3 spin-polarized fermions with Coulomb and harmonic forces in 2D

In the 2D continuum (ħ = 1), 3 spin-polarized fermions have H = Σ pᵢ²/2 + Σ (−1/rᵢⱼ + rᵢⱼ²/10), with 3 pairs. Bound the lowest energy E at zero total momentum.

Final and intermediate bounds are rounded outwards (lower ones down, upper ones up), with their coefficients rounded in the safe direction. Gaps come from the printed numbers.

1. Hall and Post's identity. At zero total momentum Σ pᵢ² = Σ (pᵢ − pⱼ)²/3, so H is 2/3 of a sum over pairs of h = −∇² − 3/(2r) + 0.15r². All 3 pairs are odd in r.

2. A Coulomb envelope. Positive powers of r are convex in 1/r, so they lie above their tangents, and −∇² − g/r ≥ −g²/(2ℓ + 1)² at angular momentum ℓ.
Touching at r = 1.6, h ≥ −∇² + 1.152 − 2.7288/r ≥ 1.152 − 2.7288²/9 ≥ 0.3246 for odd pairs.
So E ≥ 2·0.3246 ≥ 0.649.

3. Local energies. If φu > 0 and Q = r(h − ε)(φu)/φ ≥ 0, then h ≥ ε at that angular momentum, by Barta's inequality. The polynomial u is the series solution of Q = 0, cut off and rounded down.
Odd pairs are lowest at ℓ = 1.
ε = 0.56, φ = r·exp(−0.52r − 0.15r²): Q = −ru″ − (3 − 1.04r − 0.6r²)u′ + (0.06 + 0.3696r − 0.312r² + 0.06r³)u.
Then u = 1 + 0.02r gives Q ≥ 0.391r − 0.293r² + 0.0537r³ + 0.0012r⁴ ≥ r(r − 2.52)²(0.05974 + 0.0012r), term by term.
ε = 0.628, φ = r·exp(−0.79r − 0.15r²): Q = −ru″ − (3 − 1.58r − 0.6r²)u′ + (0.87 − 0.0521r − 0.474r² + 0.06r³)u.
Then u = 1 + 0.29r + 0.0823r² gives Q ≥ 0.01656r² + 0.01701r³ − 0.02162r⁴ + 0.004938r⁵ ≥ r²(r − 2.46)²(0.002674 + 0.004938r), term by term.
The first polynomial gives E ≥ 2·0.56 = 1.12, and the last E ≥ 2·0.628 = 1.256.

4. A trial state. Fill the unit oscillator's orbitals, labelled by right and left circular quanta: (0,0) (1,0) (0,1) for all spins parallel. The pair distribution follows from the form factors ⟨a|e^(ik·r)|b⟩, quoted without e^(−x/2), where x = k²/2. Each mode contributes the Laguerre polynomial Lₙ(y) on the diagonal, and the squared modulus (m!/n!)y^(n−m)[Lₘ^(n−m)(y)]² between m < n quanta, with y = x/2. The squared form factors between different orbitals are x/2 for (0,0)(1,0), (0,0)(0,1); x²/4 for (1,0)(0,1).
The diagonal form factors sum to 3 − x, whose square is 9 − 6x + x².
Exchange removes the sum of all squared moduli, 3 + x².
Halving the rest, Σ⟨e^(ik·rᵢⱼ)⟩ = (3 − 3x)e^(−x). By Fourier transformation, xʲe^(−x) adds to ⟨rˢ⟩ the Gaussian's value times (−s/2)(1 − s/2)…(j − 1 − s/2).
In Σ⟨1/rᵢⱼ⟩ the powers of x count as 1, 1/2 times √(π/2), which gives (3 − 3/2)·√(π/2) ≥ 1.8799.
In Σ⟨rᵢⱼ²⟩ the powers of x count as 1, −1 times 2, which gives (3 + 3)·2 = 12.
No particle can lose a quantum, so the centre of mass is in its ground state, and the relative motion has the oscillator energy 2 + 2 = 4, half of it kinetic.

5. The upper bound. Stretching that state by t gives ⟨H⟩ ≤ 2/t² − 1.8799/t + 1.2t². At t = 0.97, E ≤ 1.317.

Result: 1.256 ≤ E ≤ 1.317. Relative to the trial state's kinetic energy, 2/0.97² ≈ 2.13, the gaps are 31.4% (Coulomb envelope), 9.2% (first polynomial) and 2.9% (last polynomial). The pair's numerical solution, which guided each ε, would give 1.273 (uncertified).

Second case. 3 spin-polarized fermions have H = Σ pᵢ²/2 + Σ (−1/rᵢⱼ + rᵢⱼ²/2), with 3 pairs.

1. Hall and Post's identity. At zero total momentum Σ pᵢ² = Σ (pᵢ − pⱼ)²/3, so H is 2/3 of a sum over pairs of h = −∇² − 3/(2r) + 3r²/4. All 3 pairs are odd in r.

2. A Coulomb envelope.
Touching at r = 1.2, h ≥ −∇² + 3.24 − 4.092/r ≥ 3.24 − 4.092²/9 ≥ 1.3795 for odd pairs.
So E ≥ 2·1.3795 = 2.759.

3. Local energies.
Odd pairs are lowest at ℓ = 1.
ε = 2.06, φ = r·exp(−0.7r − 0.34r²): Q = −ru″ − (3 − 1.4r − 1.36r²)u′ + (0.6 + 0.17r − 0.952r² + 0.2876r³)u.
Then u = 1 + 0.2r gives Q ≥ 0.57r − 0.646r² + 0.0972r³ + 0.0575r⁴ ≥ r(r − 1.46)²(0.2651 + 0.0575r), term by term.
ε = 2.120, φ = r·exp(−r − 0.34r²): Q = −ru″ − (3 − 2r − 1.36r²)u′ + (1.5 − 0.4r − 1.36r² + 0.2876r³)u.
Then u = 1 + 0.5r + 0.168r² gives Q ≥ 0.006r + 0.044r² − 0.00264r³ − 0.08468r⁴ + 0.04831r⁵ ≥ r²(r − 1.19)²(0.03029 + 0.04831r), term by term.
The first polynomial gives E ≥ 2·2.06 = 4.12, and the last E ≥ 2·2.120 = 4.24.

4. A trial state. As in the last case.

5. The upper bound. Stretching that state by t gives ⟨H⟩ ≤ 2/t² − 1.8799/t + 6t². At t = 0.69, E ≤ 4.333.

Result: 4.24 ≤ E ≤ 4.333. Relative to the trial state's kinetic energy, 2/0.69² ≈ 4.20, the gaps are 37.5% (Coulomb envelope), 5.1% (first polynomial) and 2.2% (last polynomial). The pair's numerical solution would give 4.291 (uncertified).